Quantum Max Cut on a graph with 10 vertices and 18 edges

On 10 qubits, hᵢⱼ = (1 − SWAPᵢⱼ)/2 projects on a singlet. Bound the top eigenvalue λ of Σ hᵢⱼ over the 18 edges 1–2, 1–5, 1–8, 2–3, 2–10, 3–4, 3–5, 3–7, 3–10, 4–5, 4–9, 5–6, 5–10, 6–7, 6–10, 7–8, 8–9, 9–10.

Bounds are rounded outwards (lower ones down, upper ones up). Percentages come from the printed bounds, and the share of λ that the matching achieves is rounded down.

Any state's score bounds λ from below. A maximum cut, {1,3,4,6,8,10} | {2,5,7,9}, misses 1–8, 3–4, 3–10, 6–10, and scores 14/2 as a product state. Singlets on the matching 1–8, 2–10, 3–7, 4–9, 5–6 leave 1/4 on the other edges, and score 5 + 13/4 = 8.25.

From above, a star of d edges has Σh ≤ (d+1)/2, so the positive parts of 2⟨h⟩ − 1 form a fractional matching. Its dual, yᵢ + yⱼ ≥ 1 with y = 1/2 on every vertex, gives λ ≤ (18 + 5)/2 = 11.5.

Squares of Hermitian operators are nonnegative, and expand by h² = h and {hᵢⱼ, hᵢₖ} = (hᵢⱼ + hᵢₖ − hⱼₖ)/2. Images are under the 6 symmetries generated by (3 10)(4 6)(7 9) and (1 9)(2 4)(5 10).
  (2 − (h₁,₂ + h₁,₅ + h₁,₈))² = 4 − 2(h₁,₂ + h₁,₅ + h₁,₈) − 0.5(h₂,₅ + h₂,₈ + h₅,₈), weight 3, 3 images
  (3 − 2(h₂,₃ + h₂,₁₀ + h₃,₁₀))² = 9 − 6(h₂,₃ + h₂,₁₀ + h₃,₁₀), weight 1, 3 images
The weighted sum is ≥ 0, with constant 3×3×4 + 3×9 = 63. Dropping non-edges, each coefficient of −h should reach 6:
  1–2, 4–9, 6–7: 3×2 = 6
  1–5, 3–7, 9–10: 3×2 = 6
  1–8, 7–8, 8–9: 3×2 = 6
  2–3, 2–10, 3–4, 4–5, 5–6, 6–10: 6
  3–5, 3–10, 5–10: 6
So λ ≤ 63/6 = 10.5.

Diagonalization certifies 9.39835 ≤ λ ≤ 9.39836. Measured from the lower end, the stars are 22% off and these squares 12%. At level k of a hierarchy, a semidefinite program finds the best sum of squares of degree-k polynomials in Paulis or swaps:
  Pauli level 1 (12 moments): λ ≤ 13.0525, 39% off
  swap level 1 (132 moments): λ ≤ 9.9354, 5.7% off
  Pauli level 2 (132 moments, 0.1 s): λ ≤ 9.6830, 3.0% off
  swap level 1 plus products of two edges (539 moments, 1 s): λ ≤ 9.39836, <0.001% off

Uncertified ⟨h⟩ at swap level 1 (in brackets, one of several top eigenstates, symmetrized), for one edge of each symmetry class: 0.71 (0.74) on 1–2, 0.57 (0.48) on 1–5, 0.59 (0.53) on 1–8, 0.51 (0.46) on 2–3, 0.43 (0.46) on 3–5. The relaxation puts 7.505 on the 21 pairs within {1…5,9,10}, where a total spin ≥ 1/2 allows (7 − 1)(7 + 3)/8 = 7.5. That constraint with its symmetry images gains almost nothing.

Total spin 5 scores 0. For each lower total spin S, the top eigenvalue, and its bound from swap level 1 with ⟨hS²⟩ = S(S+1)⟨h⟩ imposed:
  S = 4, irrep [9,1], dimension 10 − 1 = 9: x/2 ≈ 3.366, where x² − 10x + 22 = 0; bound 3.421
  S = 3, irrep [8,2], dimension 45 − 10 = 35: 5.870; bound 6.196
  S = 2, irrep [7,3], dimension 120 − 45 = 75: 7.934; bound 8.229
  S = 1, irrep [6,4], dimension 210 − 120 = 90: 9.115; bound 9.494
  S = 0, irrep [5,5], dimension 252 − 210 = 42: 9.398; bound 9.855
Only S = 0 and 1 have bounds reaching λ.

By the printed squares alone, the matching achieves 8.25/10.5 ≥ 78.5% of λ.